Casimir bounds for Ni₁₀Cu₄ as a polyhedron of 8 triangles and 8 quadrilaterals

Sites 1, 3, 8, 13 are Cu²⁺ (s = 1/2); sites 2, 4, 5, 6, 7, 9, 10, 11, 12, 14 are Ni²⁺ (s = 1). H = Σ J Sᵢ·Sⱼ over 28 bonds (model values, cm⁻¹):
J = 20 on the path 1–2–…–14, 1–7, 1–9, 2–5, 2–10, 3–12, 4–6, 4–12, 4–13, 5–7, 6–14, 7–9, 8–14, 9–11, 10–12, 11–14
Bound E₀, the lowest of its 944,784 energies, by splitting H into solvable pieces.

Bounds, including those in the coupled state's steps, are rounded outwards (lower ones down, upper ones up). Gaps, the slack and its shares come from the printed numbers.

If H is a sum of pieces, E₀ is at least the sum of their lowest eigenvalues. S(A) sums the spins on the sites A, so S(A)² = Σ s(s+1) + 2Σ Sᵢ·Sⱼ. Two such spins of sizes a and b, coupled to c (written a ⊗ b → c), have S(A)·S(B) = [c(c+1) − a(a+1) − b(b+1)]/2. Images are under the 8 symmetries generated by (1 8)(2 14)(3 13)(5 6)(10 11), (1 3)(4 7)(8 13)(9 12) and (1 3)(4 9)(5 10)(6 11)(7 12)(8 13).

Minimizing each bond, E₀ ≥ −12×20×(1/2)×(1 + 1) − 16×20×1×(1 + 1) = −880. That would need S₄·S(3,5,6,12,13) = −2×1 − 3×2 = −8, below its minimum −5.

A star is a site with some of its neighbours. A linear program shares the couplings among stars:
  10 S₄·S(3,5,6,12,13) ≥ −10×1×(4 + 1) = −50; likewise S₇·S(1,5,6,8,9), S₉·S(1,7,8,10,11) and S₁₂·S(3,4,10,11,13)
  10 S₂·S(1,3,5,10) ≥ −10×1×(3 + 1) = −40; likewise S₁₄·S(6,8,11,13)
  10 S₅·S(2,4,6,7) ≥ −10×1×(4 + 1) = −50; likewise S₆·S(4,5,7,14), S₁₀·S(2,9,11,12) and S₁₁·S(9,10,12,14)
  10 S₁·S(2,7,9) ≥ −10×(1/2)×(3 + 1) = −20; likewise S₃·S(2,4,12), S₈·S(7,9,14) and S₁₃·S(4,12,14)
Pairs in several pieces get their full J: 2×10 = 20 on 1–2, 1–7, 2–5, 4–5, 4–12, 5–6 (and pairs equivalent by symmetry). So E₀ ≥ −4×50 − 2×40 − 4×50 − 4×20 = −560. No weights do better: ⟨Sᵢ·Sⱼ⟩ = −0.5 on 1–2; −0.75 on 1–7; −1.5 on 2–5; −1.25 on 4–5; −1 on 4–12, 5–6 (and images) obeys all such inequalities at this energy. But it makes S(1,7,9)² = 4.75 + 2×(−2×0.75 − 1) = −0.25, below its minimum 0.75.

Adding triangles:
  20 S₂·S(1,3,5,10) ≥ −20×1×(3 + 1) = −80; likewise S₁₄·S(6,8,11,13)
  10 S₄·S(3,5,6,13) ≥ −10×1×(3 + 1) = −40; likewise S₇·S(1,5,6,8), S₉·S(1,8,10,11) and S₁₂·S(3,10,11,13)
  5 S(1,7,9)² ≥ 5×(1/2)×(3/2) = 3.75; likewise S(3,4,12)², S(4,12,13)² and S(7,8,9)²
  5 S(4,5,6)² ≥ 0; likewise S(5,6,7)², S(9,10,11)² and S(10,11,12)²
Pairs in several pieces get their full J: 2×10 = 20 on 1–7, 4–5, 4–12, 5–6 (and pairs equivalent by symmetry). Subtract the squares' s(s+1) terms, 100×2 + 20×0.75 = 215. So E₀ ≥ −2×80 − 4×40 + 4×3.75 − 215 = −520. Bicliques such as S(1,5)·S(2,7) gain nothing.

Any state's mean energy bounds E₀ from above. A collinear state with 2, 4, 7, 9, 12, 14 down frustrates 4–12, 5–6, 7–9, 10–11 and gives −12×20 − 12×10 + 4×20 = −280. In a coupled state Sᵢ acts as gᵢS(A) (projection theorem), with g = 1 at first. Joining A to B adds the energy K times the product S(A)·S(B), where K = Σ J gᵢgⱼ over the bonds between them:
  Align S(1,5,6,8) to 3: g = 1/6 for s = 1/2 and 1/3 for s = 1, inner bonds 20×1 = 20.
  Align S(2,9,12) to 3: g = 1/3.
  Align S(3,13) to 1: g = 1/2.
  S(2,9,12) with S₁₀, 3 ⊗ 1 → 2: product (6 − 12 − 2)/2 = −4, K = 3×20×(1/3) = 20, energy −80; g scales by (12 − 4)/6 = 4/3 and −1/3.
  S(2,9,10,12) with S₁₄, 2 ⊗ 1 → 3: product (12 − 6 − 2)/2 = 2, K = 0, energy 0; g scales by (6 + 2)/12 = 2/3 and 1/3.
  S(2,9,10,12,14) with S₁₁, 3 ⊗ 1 → 2: product (6 − 12 − 2)/2 = −4, K = 2×20×(8/27) + 20×(−2/9) + 20×(1/3) = 380/27, energy −1520/27; g scales by (12 − 4)/6 = 4/3 and −1/3.
  S(1,5,6,8) with S₇, 3 ⊗ 1 → 2: product (6 − 12 − 2)/2 = −4, K = 2×20×(1/6) + 2×20×(1/3) = 20, energy −80; g scales by (12 − 4)/6 = 4/3 and −1/3.
  S(1,5,6,7,8) with S(3,13), 2 ⊗ 1 → 3: product (12 − 6 − 2)/2 = 2, K = 0, energy 0; g scales by (6 + 2)/12 = 2/3 and 1/3.
  S(2,9,10,11,12,14) with S₄, 2 ⊗ 1 → 3: product (12 − 6 − 2)/2 = 2, K = 20×(32/81) = 640/81, energy 1280/81; g scales by (6 + 2)/12 = 2/3 and 1/3.
  S(1,3,5,6,7,8,13) with S(2,4,9,10,11,12,14), 3 ⊗ 3 → 0: product (0 − 12 − 12)/2 = −12, K > 15.1592, energy < −181.91.
So E₀ ≤ 20 − 2×80 − 1520/27 + 1280/81 − 181.91 < −362.40, with S = 0.

method | certified E₀ | relative gap to −391.80
28 bonds | ≥ −880.00 | 125%
+ 186 stars | ≥ −560.00 | 43%
+ 8 triangles | ≥ −520.00 | 33%
+ 12 bicliques | ≥ −520.00 | 33%
+ mixtures of S(A)², S(B)², S(A)·S(B) on pairs, ≤ 6 connected sites, stars or bicliques (0.2 s) | ≥ −432.78 | 10%
SDP, ⟨O†O⟩ ≥ 0 for O linear in the spins (21 moments, <0.1 s) | ≥ −614.38 | 57%
SDP, O quadratic (594 moments, 0.9 s) | ≥ −400.39 | 2.2%
collinear | ≤ −280.00 | 29%
coupled | ≤ −362.40 | 7.5%
matrix-product state (80 multiplets kept, S = 0, 1 s) | ≤ −391.80 | 0

Uncertified ⟨Sᵢ·Sⱼ⟩, averaged over images, in the matrix-product state (coupled state in brackets): −0.643 (−0.529) on 1–2, −0.568 (−0.582) on 1–7, −1.198 (−1.164) on 2–5, −1.301 (−1.259) on 4–5, 0.528 (0.746) on 4–12, 0.837 (0.944) on 5–6. The last split's slack, −391.8 + 520 = 128.2, divides among its pieces by how far their means in that state (from unrounded correlations) exceed their minima:
piece | mean | minimum | share with images
5 S(1,7,9)² | 17.7 | 3.75 | 44%
5 S(4,5,6)² | 12.4 | 0 | 39%
20 S₂·S(1,3,5,10) | −73.7 | −80 | 10%
10 S₄·S(3,5,6,13) | −37.4 | −40 | 8%
Rounding makes the shares total 101%.